Carrying a lower bound's operators from one geometry to the next: 3 electrons in 3 orbitals of H₂B···F···H with F 1.45 Å from B and 3.06 Å from H5

The reacting complex H₂B···F···H, with F 1.45 Å from B and 3.06 Å from H5, in a straight line. We keep 3 electrons in 3 atom-centred combinations of ROHF/def2-SVP orbitals of the doublet, and freeze the other 14. They are 1 = sp(F→B), 2 = sp(B→F), 3 = s(H5).

Let a_p and b_p remove an up and a down electron from orbital p, and E_pq = a_p†a_q + b_p†b_q. Then H = Σ h_pq E_pq + ½ Σ (pq|rs) (E_pq E_rs − δ_qr E_ps) is defined by these rounded integrals, with h_pq = h_qp and (pq|rs) = (qp|rs) = (rs|pq). Any others are set to zero. That can drop small repulsion integrals, apart from their mean field, which we add to h. With that and the rounding, this H is only a model of the active space. Energies are in millihartree.
h11 = −2113, h22 = −991, h33 = −789, h12 = −503, h23 = −8
(11|11) = 1175, (11|22) = 505, (11|33) = 160, (22|22) = 558, (22|33) = 129, (33|33) = 627
(12|12) = 17
(11|12) = 17, (11|13) = 12, (22|12) = 39, (22|13) = 4, (33|23) = −3

E₀ is the lowest energy of this finite-basis H for N↑ = 2 up and N↓ = 1 down electrons. Write u_p = a_p†a_p and d_p = b_p†b_p for the occupations. ⟨H⟩ is linear in the moments, the expectation values of normal-ordered products, which make up the reduced density matrices (RDMs). As H is real, we can take the state to be real, so that a product and its adjoint have the same moment. Minimizing ⟨H⟩ over all values of the moments that meet a chosen set of necessary conditions is a semidefinite program, and gives a lower bound (the variational 2-RDM method, or bootstrap).

The N-representability conditions that we impose are:
- Sum rules: ⟨(N↑ − 2)X⟩ = ⟨(N↓ − 1)X⟩ = 0, where X is 1, a_p†a_q or b_p†b_q.
- Box bounds: a product of occupations has a moment between 0 and 1, and any other moment is within ±0.5.
- ⟨A†A⟩ ≥ 0 for each single operator A that is a product of one or two creators or annihilators.
- The square O†O has ⟨O†O⟩ ≥ 0 for every real combination O of the operators in a chosen basis, so that their moment matrix ⟨A†B⟩ is positive semidefinite. It has a block for each way of changing N↑ and N↓: a†a (with b†b and 1), a†b, b†a, aa, ba, bb, a†a†, a†b†, b†b†, a, b, a† and b†. Complete blocks give the P (pair), Q (hole pair) and G (particle–hole) conditions.

This H is small enough to diagonalize, so we do that first. To make a trial state, we take the main kets of the exact lowest state, and optimize and round their amplitudes. This trial state, which we don't normalize, gives an upper bound. In its kets, pq creates the singlet pair a_p†b_q† + a_q†b_p†, pp creates a_p†b_p†, and a lone p creates a_p†.
ψ = 200|11 3⟩ + 119|12 3⟩ + 50|22 3⟩ + 4|11 2⟩ − 2|22 1⟩
Its energy is U ≈ −4094.264, and its correlation energy, counted from the determinant of its most occupied natural orbitals, is 8.5. The orbitals hold 1.53, 0.47 and 1.00 electrons. By the gap we mean U minus the lower bound, and by a gain or loss a rise or fall of the lower bound. We also solve with complete blocks beforehand, and use that bound and E₀ to judge our progress and decide when to stop.

We start with an empty basis. The bound is then −4623.

At each step we look for single operators or small groups that would rule out the current minimizer, and shortlist them, mainly by cheap estimates that use ψ. We try each candidate by solving again, and keep the one that raises the bound most per operator. Those that we show or work through are picked afterwards: the winner, and a sample that favours large gains and violations. Choices are made before rounding, and ties or very near ties are broken arbitrarily. Gains, losses and computed bounds follow from the rounded gaps, so a very small gain or loss shows as zero. Moments, matrix entries, weights and other diagnostics are each rounded from unrounded values, so they can disagree in the last digits, or show as zero when small. Numbers are computed in floating point unless they are called proved. Proved bounds are rounded outwards, and the windows between them come from the printed numbers, as do percentages. By the minimizer we mean the optimal moments, taken near their analytic centre if they aren't unique.

The dual solution is a certificate: it writes ⟨H⟩ as the bound plus nonnegative terms, such as weighted squares. A term's slack is its value in ψ, so the slacks add up to the gap and show where the bound, or ψ, falls short. In a tight certificate, an operator's square can therefore have a large weight only if the operator nearly annihilates ψ. A certificate's split into squares isn't unique, so squares that we quote in different places can come from different splits.

Step 1. The gap is 529. We try 22 candidates, and show 8.
(a) The minimizer has ⟨u2⟩ = 0 (0.24 in ψ), ⟨u1⟩ = 1, ⟨u1u2⟩ = 0 and ⟨a1†a2⟩ = 0.5. For O = a1†a2 − 0.4 u1,
⟨O†O⟩ = [⟨u2⟩ − ⟨u1u2⟩] + 0.16⟨u1⟩ − 0.8⟨a1†a2⟩ = 0.00 + 0.16 − 0.40 = −0.24, against 0.022 in ψ.
Adding u1 and a1†a2 would constrain ⟨a1†a2⟩, whose box-bound term has slack 38. They gain 167.
(b) The minimizer has ⟨d2a1†a2⟩ = −0.5 (0.08 in ψ; coefficient 78 in ⟨H⟩, counting every term with this moment), ⟨d2⟩ = 0, ⟨u1d2⟩ = 0 and ⟨u2d2⟩ = 0. For O = a1†b2† + 0.6 a2†b2†,
⟨O†O⟩ = [1 − ⟨u1⟩ − ⟨d2⟩ + ⟨u1d2⟩] + 0.36[1 − ⟨u2⟩ − ⟨d2⟩ + ⟨u2d2⟩] + 1.2[⟨d2a1†a2⟩ − ⟨a1†a2⟩] = 0.00 + 0.36 − 1.20 = −0.84, against less than 0.001 in ψ.
Adding a1†b2† and a2†b2† would constrain ⟨a1†a2⟩ and ⟨d2a1†a2⟩, whose box-bound terms have slack 38 + 11 = 49. They gain 43.
(c) For O = a1† + 0.4 a2†,
⟨O†O⟩ = [1 − ⟨u1⟩] + 0.16[1 − ⟨u2⟩] − 0.8⟨a1†a2⟩ = 0.00 + 0.16 − 0.40 = −0.24, against 0.022 in ψ.
Adding a1† and a2† would constrain ⟨a1†a2⟩, whose box-bound term has slack 38. They gain 167.
Gains from other candidates: b2†b1 and d2 → 161; b3†b1 and b3†b2 → 161; a3a1 and a3a2 → 167; a1†b3†, a3†b1† and a3†b3† → 12; b1 and b2 → 161.
We keep u1 and a1†a2. The operator u1 − 1.8 a1†a2 takes an electron from the antibonding combination of sp(F→B) and sp(B→F), φ1 − 1.8φ2 (where φ_p is orbital p), which holds only 0.004 up electrons. So its square averages to only 0.015 in ψ, against 0.76 for u1 alone. The new certificate has u1 in the square of a1†a2 − 0.66 u1, with weight 740, and its cross terms with u1 supply −972 of the coefficient −1006 of ⟨a1†a2⟩ in ⟨H⟩.

In tables, O combines the new operators, and perhaps some already in the basis, so that its square has a negative average at the minimizer.

Steps 2 to 14, showing only what we keep:
step | gap | add | O | ⟨O†O⟩ | in ψ | gain
2 | 362 | b1†b3†, b2†b3† | b1†b3† + 0.4 b2†b3† | −0.24 | 0.022 | 161
3 | 200.6 | d3 | d3 − 0.7 a1†a2 | −0.55 | 0.12 | 37.1
4 | 163.5 | b1†b2 | a1†a2 + b1†b2 − 0.7 u1 | −1.4 | 0.19 | 28.9
5 | 134.6 | b2†b1 | a1†a2 − 0.7 u1 + 0.7 b2†b1 | −0.79 | 0.27 | 26.6
6 | 108.0 | d2 | a1†a2 − 0.8 u1 + 0.7 d2 | −0.22 | 0.062 | 30.8
7 | 77.2 | b1†b3 | b1†b3 − 0.8 b1†b2 | −0.66 | 0.15 | 20.0
8 | 57.2 | a3†a2 | a3†a2 − d3 | −1.0 | <0.01 | 18.7
9 | 38.5 | a3†a1 | a3†a1 − d3 | −1.0 | <0.01 | 11.6
10 | 26.87 | a2†a1 | d2 + 0.7 b1†b2 − 0.5 u1 − 0.3 b2†b1 − 0.2 a2†a1 | −0.029 | 0.0056 | 7.91
11 | 18.96 | u2 | b1†b3 + 0.8 u2 | −0.64 | 0.15 | 10.56
12 | 8.40 | 1 | b1†b2 + 0.8 u2 + 0.7 u1 + 0.3 b2†b1 − 1.2 | −0.17 | 0.009 | 3.48
13 | 4.92 | b2†b3 | b2†b3 + 0.6 u2 | −0.23 | 0.085 | 3.06
14 | 1.864 | a1†b1, a1†b2 | a1†b2 − 0.4 a1†b1 | −0.0060 | 0.00008 | 1.774

With 17 operators added, the gap is 0.090. We stop here, and accept this gap against the 0.014 that complete blocks would leave. We try removing each operator in turn, and drop b1†b3† and b2†b3†, which add little. The gap is then 0.090.

The sum-of-squares certificate for the conditions that we chose, rounded to rational numbers and verified in exact arithmetic, proves E₀ ≥ −4094.355. These are some of its main squares:
weight | operator | slack
639 | b1†b2 + 0.98 d2 + 0.61 d3 − 0.36 + … | 0.002
599 | a1†a2 + 0.64 u2 − 0.52 u1 − 0.34 a2†a1 + … | 0.002
435 | a1†b2 − 0.42 a1†b1 | <0.0001
419 | a3†a1 + 0.03 u2 − 0.03 d3 + 0.03 a3†a2 + … | 0.003
The operator a1†a2 − 0.6 u1 takes an electron from the antibonding combination of sp(B→F) and sp(F→B), φ2 − 0.6φ1, which holds only 0.005 up electrons. So its square averages to only 0.0066 in ψ, against 0.24 for a1†a2 alone.
The operator a1†b2 − 0.6 a1†b1 takes an electron from the antibonding combination of sp(B→F) and sp(F→B), φ2 − 0.6φ1, which holds only 0.005 down electrons. So its square averages to only 0.0065 in ψ, against 0.035 for a1†b2 alone.
To see why a3†a1 and u2 go together, note that a3†a1|11 2⟩ = −u2|12 3⟩. These kets have amplitudes 4 and 119 in ψ, so they cancel in a3†a1 + 0.034 u2. Its square averages to 0.0000016 in ψ, against 0.00028 for a3†a1 alone.

With the trial state, we have proved −4094.355 ≤ E₀ ≤ −4094.264, a window of 0.091, or 1.1% of ψ's correlation energy. Our earlier diagonalization gave E₀ ≈ −4094.278, so the lower bound is off by 0.077 and the upper by 0.014.

The next geometry: 3 electrons in 3 orbitals of H₂B···F···H with F 1.64 Å from B and 1.57 Å from H5. We number each geometry's orbitals to match the last as well as we can, by their names, integrals and mean-field density, and carry each operator over by those numbers. H now has these integrals:
h11 = −1999, h22 = −994, h33 = −921, h12 = −331, h13 = 77, h23 = −6
(11|11) = 1108, (11|22) = 459, (11|33) = 294, (22|22) = 570, (22|33) = 184, (33|33) = 621
(12|12) = 15, (13|13) = 4
(11|12) = −4, (11|13) = 32, (11|23) = −3, (22|12) = 29, (22|13) = 8, (33|12) = −4, (33|13) = −6, (33|23) = −11

As before, we first diagonalize H, solve with complete blocks, and make a trial state:
ψ = 200|11 3⟩ + 118|12 3⟩ + 43|22 3⟩ + 33|11 2⟩ + 21|33 1⟩ − 13|22 1⟩ + 9|33 2⟩ − 7|13 2⟩
Its energy is U ≈ −3648.352, and its correlation energy, counted from the determinant of its most occupied natural orbitals, is 13.4. The orbitals hold 1.53, 0.48 and 0.99 electrons.

With the same 15 operators, the bound is −3667.46 and the gap is 19.11. This is what removing some of them would lose, for the last H and for this one:
operator | loss before | loss now
1 | 0.103 | 1.13
a1†a2 | 12.88 | 18.0
a2†a1 | 3.77 | 4.04
a3†a1 | 11.89 | 37.8
b1†b2 | 19.05 | 24.3
b1†b3 | 11.94 | 40.9
d2 | 16.75 | 34.7
d3 | 31.9 | 44.2
a1†b2 | 1.774 | 3.71

Step 1. The gap is 19.11. We try 22 candidates, and show 10.
Slack in each block or other part of the certificate, leaving out any that rounds to zero: box bounds 5.0, single operators 4.3, a†a 9.8.
The off-diagonal moments that lower the minimizer's energy most, relative to ψ, are ⟨b1†b3⟩ = −0.18 (−0.08 in ψ; coefficient 154 in ⟨H⟩), ⟨a1†a3⟩ = −0.10 (−0.06 in ψ; coefficient 154 in ⟨H⟩), ⟨u1b1†b3⟩ = −0.14 (−0.06 in ψ; coefficient 64 in ⟨H⟩) and ⟨a1†b3†b1a3⟩ = −0.5 (0.01 in ψ; coefficient 8 in ⟨H⟩).
add | O | ⟨O†O⟩ | in ψ | gain
a1†a3 | b1†b3 + 0.8 a1†a3 | −0.60 | 0.18 | 15.88
b3†b1 | a3†a1 + 0.5 b3†b1 | −0.27 | 0.22 | 14.88
a2†b3 | a2†b3 − 0.4 a1†b1 | −0.035 | 0.011 | 8.93
a3†b1 | a3†b1 − 0.4 a1†b1 | −0.040 | 0.0039 | 7.90
a3†b3 | a3†b3 − 0.8 a1†b1 | −0.62 | 0.16 | 3.21
b3a1, b1a3 | b3a1 + 0.5 b1a3 | −0.27 | 0.21 | 2.53
a1†b3†, a2†b3†, a3†b1† | a3†b1† + 0.9 a1†b3† + 0.3 a2†b3† | −0.82 | 0.051 | 3.17
a1†b3†, a3†b1† | a3†b1† + 0.8 a1†b3† | −0.60 | 0.17 | 3.17
a1†b3†, a3†b3† | a3†b3† − 0.4 a1†b3† | −0.044 | 0.0042 | 10.06
a2†b3†, a3†b3† | a3†b3† + 0.2 a2†b3† | −0.040 | 0.0022 | 7.24
We keep a1†a3, which moves an electron from s(H5) to sp(F→B).

If a square averages to −v at the minimizer, forcing it up to zero should raise the bound by about kv²/2, where k is its stiffness. A new operator often gains more than that, since it allows other squares too. One extra solve gives the stiffness of every square: 1/k = gᵀ(∇²Φ)⁻¹g, where g is the gradient of that average with respect to the independent moments, and Φ = −μ Σ log det is the interior-point solver's barrier, summed over the blocks and scalar inequalities, at the central path's point with μ = gap/200. These estimates can be a poor guide, so we leave them out at steps where box bounds account for much of the gap, and out of a step's table, or its set of worked examples, if that has an estimate far above the gap.

Step 2. The gap is 3.23. We try 20 candidates, and show 8.
Slack by part: single operators 0.10, a†a 3.13.
Terms with most slack, taking at most one from each block: the square of u1 + 0.84 u2 − 0.64 d3 − 1.02 + … with weight 651 has 1.9.
(a) The minimizer has ⟨b1†b3⟩ = −0.11 (−0.08 in ψ; coefficient 154 in ⟨H⟩) and ⟨u2d3⟩ = 0.012 (0.002 in ψ). For A = d3, B = u2, C = a2†a1 and D = b3†b1,
⟨A†A⟩ = ⟨d3⟩ = 0.0162
⟨A†B⟩ = ⟨u2d3⟩ = 0.0124, ⟨B†B⟩ = ⟨u2⟩ = 0.264
⟨A†C⟩ = ⟨d3a1†a2⟩ = 0.0029, ⟨B†C⟩ = ⟨a1†a2⟩ = 0.409, ⟨C†C⟩ = ⟨u1⟩ − ⟨u1u2⟩ = 0.736
⟨A†D⟩ = ⟨b1†b3⟩ = −0.1111, ⟨B†D⟩ = ⟨u2b1†b3⟩ = −0.028, ⟨C†D⟩ = ⟨a1†b3†b1a2⟩ = −0.051, ⟨D†D⟩ = ⟨d1⟩ − ⟨d1d3⟩ = 0.770
So O = A − 0.3B + 0.2C + 0.14D has ⟨O†O⟩ = −0.0025, against 0.0045 in ψ.
Adding b3†b1 would give the enlarged matrix the lowest eigenvalue −0.0073, whose eigenvector's square has stiffness 610, which suggests a gain of 0.02. It gains 2.92.
(b) The minimizer has ⟨u2d3⟩ = 0.012 (0.002 in ψ), ⟨a1†b3†b1a2⟩ = −0.051 (−0.036 in ψ; coefficient 0 in ⟨H⟩), ⟨d1⟩ = 0.77, ⟨d3⟩ = 0.016 and ⟨u1d1⟩ = 0.56. For O = a2†b3 − 0.2 a1†b1,
⟨O†O⟩ = [⟨d3⟩ − ⟨u2d3⟩] + 0.04[⟨d1⟩ − ⟨u1d1⟩] + 0.4⟨a1†b3†b1a2⟩ = 0.0040 + 0.0084 − 0.0204 = −0.0080, against 0.00022 in ψ.
Adding a2†b3 would give eigenvalue −0.0082 and stiffness 28000, so we expect 0.94. It gains 1.12.
(c) The minimizer has ⟨u1d1⟩ = 0.557 (0.561 in ψ) and ⟨d1a1†a2⟩ = 0.337 (0.341 in ψ; coefficient −8 in ⟨H⟩). For A = a1†b1† and B = a2†b1†,
⟨A†A⟩ = 1 − ⟨u1⟩ − ⟨d1⟩ + ⟨u1d1⟩ = 0.0248
⟨A†B⟩ = −⟨a1†a2⟩ + ⟨d1a1†a2⟩ = −0.0722, ⟨B†B⟩ = 1 − ⟨u2⟩ − ⟨d1⟩ + ⟨u2d1⟩ = 0.192
So O = A + 0.4B has ⟨O†O⟩ = −0.0022, against 0.00025 in ψ.
Adding a1†b1† and a2†b1† would give eigenvalue −0.0021 and stiffness 110000, so we expect 0.24. They gain 0.31.
Gains from other candidates: a2†a3 → 0.30; b3†b2 → 2.72; b1a3 and b3a3 → 2.29; b2a3 and b3a3 → 2.00; a2†b3† and a3†b3† → 0.50.
We keep b3†b1, which moves an electron from sp(F→B) to s(H5). Note that d3|33 1⟩ = −b3†b1|11 3⟩. These kets have amplitudes 21 and 200 in ψ, so they cancel in d3 + 0.1 b3†b1. Its square averages to 0.00037 in ψ, against 0.0078 for d3 alone.

With 2 operators added, the gap is 0.310. We stop here, and accept this gap against the 0.007 that complete blocks would leave. We try removing each operator in turn, but drop none.

The sum-of-squares certificate for the conditions that we chose, rounded to rational numbers and verified in exact arithmetic, proves E₀ ≥ −3648.662. These are some of its main squares:
weight | operator | slack
885 | u1 − 0.68 d3 − 0.38 a1†a2 − 0.68 + … | 0.099
505 | a1†b2 − 0.35 a1†b1 | 0.0002
423 | b1†b2 + 0.93 d2 + 0.66 d3 − 0.58 + … | 0.031
245 | u2 + 0.97 a1†a2 − 0.57 d3 − 0.62 + … | 0.117
The operator u1 − 1.8 a1†a2 takes an electron from the antibonding combination of sp(F→B) and sp(B→F), φ1 − 1.8φ2, which holds only 0.03 up electrons. So its square averages to only 0.049 in ψ, against 0.76 for u1 alone.

With the trial state, we have proved −3648.662 ≤ E₀ ≤ −3648.352, a window of 0.310, or 2.3% of ψ's correlation energy. Our earlier diagonalization gave E₀ ≈ −3648.359, so the lower bound is off by 0.303 and the upper by 0.007.

The next geometry: 3 electrons in 3 orbitals of H₂B···F···H with F 1.82 Å from B and 1.29 Å from H5. The orbitals are now 1 = p(F→B), 2 = sp(B→F), 3 = s(H5). H now has these integrals:
h11 = −1765, h22 = −889, h33 = −962, h12 = −187, h13 = 150, h23 = −8
(11|11) = 997, (11|22) = 396, (11|33) = 356, (22|22) = 553, (22|33) = 191, (33|33) = 594
(12|12) = 12, (13|13) = 8, (23|23) = 2
(11|12) = −30, (11|13) = 25, (11|23) = −4, (22|12) = 13, (22|23) = −10, (33|13) = −6, (33|23) = −15
(12|13) = −2

As before, we first diagonalize H, solve with complete blocks, and make a trial state:
ψ = 100|11 3⟩ + 54|12 3⟩ + 44|11 2⟩ + 25|33 1⟩ − 22|13 2⟩ + 17|22 3⟩ + 14|33 2⟩ − 13|22 1⟩
Its energy is U ≈ −3118.314, and its correlation energy, counted from the determinant of its most occupied natural orbitals, is 24. The orbitals hold 1.51, 0.55 and 0.94 electrons.

With the same 17 operators, the bound is −3123.54 and the gap is 5.23. This is what removing some of them would lose, for the last H and for this one:
operator | loss before | loss now
u1 | 59.5 | 67.9
a1†a3 | 3.92 | 15.41
u2 | 44.1 | 50.4
a3†a2 | 11.10 | 14.93
b1†b3 | 8.43 | 22.85
d2 | 37.3 | 44.4
a1†b1 | 3.67 | 4.62

Step 1. The gap is 5.23. We try 22 candidates, and show 8.
Terms with most slack: the square of u2 − 0.76 d3 + 0.7 u1 − 1.1 + … with weight 234 has 2.1; 4.0(0.5 + ⟨a2†b3†b2a3⟩) has 1.8.
(a) The minimizer has ⟨a2†b3†b2a3⟩ = −0.5 (−0.05 in ψ; coefficient 4 in ⟨H⟩), ⟨u3⟩ = 0.87, ⟨d3⟩ = 0.07, ⟨u2u3⟩ = 0.27 and ⟨d2d3⟩ = 0. For O = b2†b3 + 0.6 a2†a3,
⟨O†O⟩ = [⟨d3⟩ − ⟨d2d3⟩] + 0.36[⟨u3⟩ − ⟨u2u3⟩] + 1.2⟨a2†b3†b2a3⟩ = 0.07 + 0.22 − 0.60 = −0.31, against 0.21 in ψ.
Adding a2†a3 gains 3.42.
(b) The minimizer has ⟨d2⟩ = 0.15, ⟨u2d2⟩ = 0.01 and ⟨u3d3⟩ = 0.04. For O = a3†b3 − 0.9 a2†b2,
⟨O†O⟩ = [⟨d3⟩ − ⟨u3d3⟩] + 0.81[⟨d2⟩ − ⟨u2d2⟩] + 1.8⟨a2†b3†b2a3⟩ = 0.03 + 0.11 − 0.90 = −0.76, against 0.032 in ψ.
Adding a2†b2 and a3†b3 gains 2.19, and separately they gain 0.45 and 0.00.
(c) The minimizer has ⟨u2d3⟩ = 0.04 and ⟨u3d2⟩ = 0.15. For O = b3a2 + 0.9 b2a3,
⟨O†O⟩ = ⟨u2d3⟩ + 0.81⟨u3d2⟩ + 1.8⟨a2†b3†b2a3⟩ = 0.04 + 0.12 − 0.90 = −0.74, against 0.051 in ψ.
Adding b3a2 and b2a3 gains 1.71.
Gains from other candidates: b3†b2 → 2.50; a3†b2 → 0.94; b1†a3, b2†a2 and b3†a3 → 0.40; a1†b3†, a2†b3† and a3†b2† → 1.54; a2†b1†, a2†b3† and a3†b2† → 1.52.
We keep a2†a3, which moves an electron from s(H5) to sp(B→F). The operator a2†a3 + 1.5 a1†a3 puts an electron into the bonding combination of sp(B→F) and p(F→B), φ2 + 1.5φ1, which already holds 0.99 up electrons. So its square averages to only 0.046 in ψ, against 0.60 for a2†a3 alone. The new certificate has a2†a3 in the square of u2 + 0.72 a1†a2 − 0.32 a2†a3 − 0.74 + …, with weight 211.

Step 2. The gap is 1.811. We try 22 candidates, and show 11.
Terms with most slack: the square of u2 + 0.97 u1 + 0.61 d2 − 1.27 + … with weight 305 has 1.03.
(a) The minimizer has ⟨u3d2⟩ = 0.151 (0.143 in ψ). For A = a3†b2 and B = a1†b1,
⟨A†A⟩ = ⟨d2⟩ − ⟨u3d2⟩ = 0
⟨A†B⟩ = −⟨a1†b2†b1a3⟩ = 0.041, ⟨B†B⟩ = ⟨d1⟩ − ⟨u1d1⟩ = 0.26
So O = A − 0.2B has ⟨O†O⟩ = −0.0060, against 0.00022 in ψ.
Adding a3†b2 would give eigenvalue −0.0087 and stiffness 8300, so we expect 0.31. It gains 0.769.
(b) The minimizer has ⟨u2d2⟩ = 0.0138 (0.020 in ψ), ⟨u2d1⟩ = 0.35 and ⟨u2b1†b2⟩ = 0.084. For O = b2a2 − 0.2 b1a2,
⟨O†O⟩ = ⟨u2d2⟩ + 0.04⟨u2d1⟩ − 0.4⟨u2b1†b2⟩ = 0.0138 + 0.0140 − 0.0336 = −0.0058, against 0.00093 in ψ.
Adding b1a2 and b2a2 would give eigenvalue −0.0060 and stiffness 54000, so we expect 1.0. They gain 0.578.
Gains from other candidates: b3†b2 → 0.514; a1†b3 → 0.513; a1†b3 and a2†b2 → 1.017; a2†b1 → 0.183; a2†b2 → 0.334; a2†b2 and a3†b2 → 1.030; b1a1, b2a1 and b2a2 → 0.233; a1†b1† and a2†b1† → 0.303; a1†b1†, a2†b1† and a3†b1† → 0.460.
We keep a3†b2, which moves an electron from sp(B→F) to s(H5) and flips its spin.

Step 3. The gap is 1.042. We try 21 candidates.
Slack by part: a†a 1.02, a†b 0.02.
As a check, we then solve for each operator not yet in block a†a, with these gains: u3 → 0.000; d1 → 0.000; b3†b2 → 0.383.
And for each not yet in block a†b: a1†b3 → 0.790; a2†b1 → 0.178; a2†b2 → 0.261; a2†b3 → 0.041; a3†b1 → 0.243; a3†b3 → 0.029.
The best of these is also the best of our candidates. We keep a1†b3, which moves an electron from s(H5) to p(F→B) and flips its spin.

With 3 operators added, the gap is 0.252. We stop here, and accept this gap against the 0.027 that complete blocks would leave. We try removing each operator in turn, but drop none.

The sum-of-squares certificate for the conditions that we chose, rounded to rational numbers and verified in exact arithmetic, proves E₀ ≥ −3118.566. These are some of its main squares:
weight | operator | slack
417 | d3 − 0.63 u1 + 0.55 d2 − 0.53 u2 + … | 0.024
207 | a1†a2 − 0.81 u1 + 0.49 u2 − 0.4 a1†a3 + … | 0.030
174 | b1†b3 + 0.48 b1†b2 − 0.32 u2 + 0.26 + … | 0.063
134 | b1†b2 + 0.73 u2 + 0.67 d2 − 0.84 + … | 0.122

With the trial state, we have proved −3118.566 ≤ E₀ ≤ −3118.313, a window of 0.253, or 1.1% of ψ's correlation energy. Our earlier diagonalization gave E₀ ≈ −3118.341, so the lower bound is off by 0.225 and the upper by 0.028.

Here is a summary, with the gap that each H has if we give it the final basis, or complete blocks:
F–B minus F–H5 in Å | gap at first | added | dropped | kept | gap then | with the final basis | with complete blocks
−1.61 | 529 | 17 | 2 | 15 | 0.090 | 0.014 | 0.014
0.07 | 19.11 | 2 | 0 | 17 | 0.310 | 0.010 | 0.007
0.53 | 5.23 | 3 | 0 | 20 | 0.252 | 0.252 | 0.027